A Delsarte–Yudin test of an extended cyclic code of length 21 and dimension 8 over GF(2) as a ground state of −ln r on S²⁰

N = 256 classical particles lie on the unit sphere in ℝ²¹, and r is the chord between two. The energy E sums −ln r over all 32640 pairs, and E₀ is its minimum. The candidate is the sequences of length 20 over GF(2) that obey the linear recurrence with characteristic polynomial z⁸ + z⁷ + z⁶ + z⁵ + z³ + z² + z + 1, each followed by its sum, with each symbol replaced by ±1 and the whole vector normalized.

Bounds are rounded outwards (lower ones down, upper ones up). Unlike other decimals, differences from a bound (also as percentages) use its printed value, and shares of the slack are rounded so that they add up.

Words that differ in w places have the inner product 1 − (2/21)w. The code is linear, and listing it gives each word's partners as 5 at w = 4, 4 at w = 6, 30 at w = 8, 136 at w = 10, 50 at w = 12, 20 at w = 14, 9 at w = 16, 1 at w = 20.

With t = x·y = 1 − r²/2, a pair has f(t) = −½ ln(2 − 2t). The zonal polynomials of S²⁰ are P₁ = t, P₂ = (21t² − 1)/20, P₃ = (23t³ − 3t)/20, P₄ = (575t⁴ − 138t² + 3)/440, P₅ = (135t⁵ − 50t³ + 3t)/88, … Decimals are calculated from unrounded values, and then rounded.
t | partners n | f | P₂ | P₃ | P₄ | P₅
−19/21 | 1 | −0.668752 | 17/21 | −6631/9261 | 0.62577 | −0.54012
−11/21 | 9 | −0.55718 | 5/21 | −803/9261 | 40955/2139291 | 1501/453789
−1/3 | 20 | −0.490415 | 1/15 | 1/135 | −53/4455 | 1/297
−1/7 | 50 | −0.413339 | −1/35 | 31/1715 | 127/132055 | −611/184877
1/21 | 136 | −0.322179 | −1/21 | −65/9261 | 1189/194481 | 709/453789
5/21 | 30 | −0.210607 | 1/105 | −187/9261 | −0.0067620 | 8095/4991679
3/7 | 4 | −0.0667657 | 1/7 | 9/343 | −177/26411 | −1467/184877
13/21 | 5 | 0.135967 | 37/105 | 8333/46305 | 0.078543 | 0.025780
So E/N = ½ Σ n f = −42.9402. The candidate's structure factors S_k = 1 + Σ n P_k are S₁ = 0, S₂ = 0, S₃ = 0, S₄ = 2.6027, S₅ = 416000/554631, so it's a 3-design. Any configuration's S_k are sums of squares, and for h = Σ c_k P_k,
2E/N = 256c₀ − h(1) + Σ n (f − h) + Σ_(k≥1) c_k S_k.
A bound needs h ≤ f and c₁, c₂, … ≥ 0.

In an ideal 4-design, the 255 partners would have Σt = −1, Σt² = 235/21, Σt³ = −1, Σt⁴ = 95/161. Radau quadrature puts them at −1 and the roots of 2461t² + 206t − 107, that is at −1, −0.2545, 0.1708, with weights 0.02, 104.7, 150.28. Let h touch f nearby. The divided differences of f at −1, −1/4, −1/4, 1/6, 1/6 are
order 0: −0.693147, −0.458145, −0.458145, −0.255413, −0.255413
order 1: 0.313336, 0.4, 0.486558, 0.6
order 2: 0.115552, 0.20774, 0.27226
order 3: 0.0790176, 0.15485
order 4: 0.0649995
Newton's products expand as
t + 1 = 1 + P₁
(t + 1)(t + 1/4) = 25/84 + (5/4) P₁ + (20/21) P₂
(t + 1)(t + 1/4)² = 15/112 + (255/368) P₁ + (10/7) P₂ + (20/23) P₃
(t + 1)(t + 1/4)²(t − 1/6) = 55/5152 + (105/736) P₁ + (221/420) P₂ + (80/69) P₃ + (88/115) P₄
So h = −0.334144 + 0.521803 P₁ + 0.257134 P₂ + 0.144073 P₃ + 0.0497388 P₄. The slack f − h = (t + 1)(t + 1/4)²(t − 1/6)² f⁽⁵⁾(ξ)/120 is nonnegative, like every derivative of f. Hence E₀/N ≥ (256c₀ − h(1))/2 ≈ (256 × (−0.334144) − 0.638605)/2, and
−43.090 ≤ E₀/N ≤ −42.940.

These bounds differ by 0.150, which is 39% of the 0.386 saved over random positions. Of the slack, 0.5% comes from t = −19/21, 1.8% from t = −11/21, 0.3% from t = −1/3, 0.7% from t = −1/7, 3.2% from t = 1/21, 0.9% from t = 5/21, 4.8% from t = 3/7, 44.5% from t = 13/21 and 43.3% from S₄.

Lower degrees give −44.5 (degree 1, contacts at −0.004), −43.56 (degree 2, contacts at −1, 0.04) and −43.10 (degree 3, contacts at −0.256, 0.17).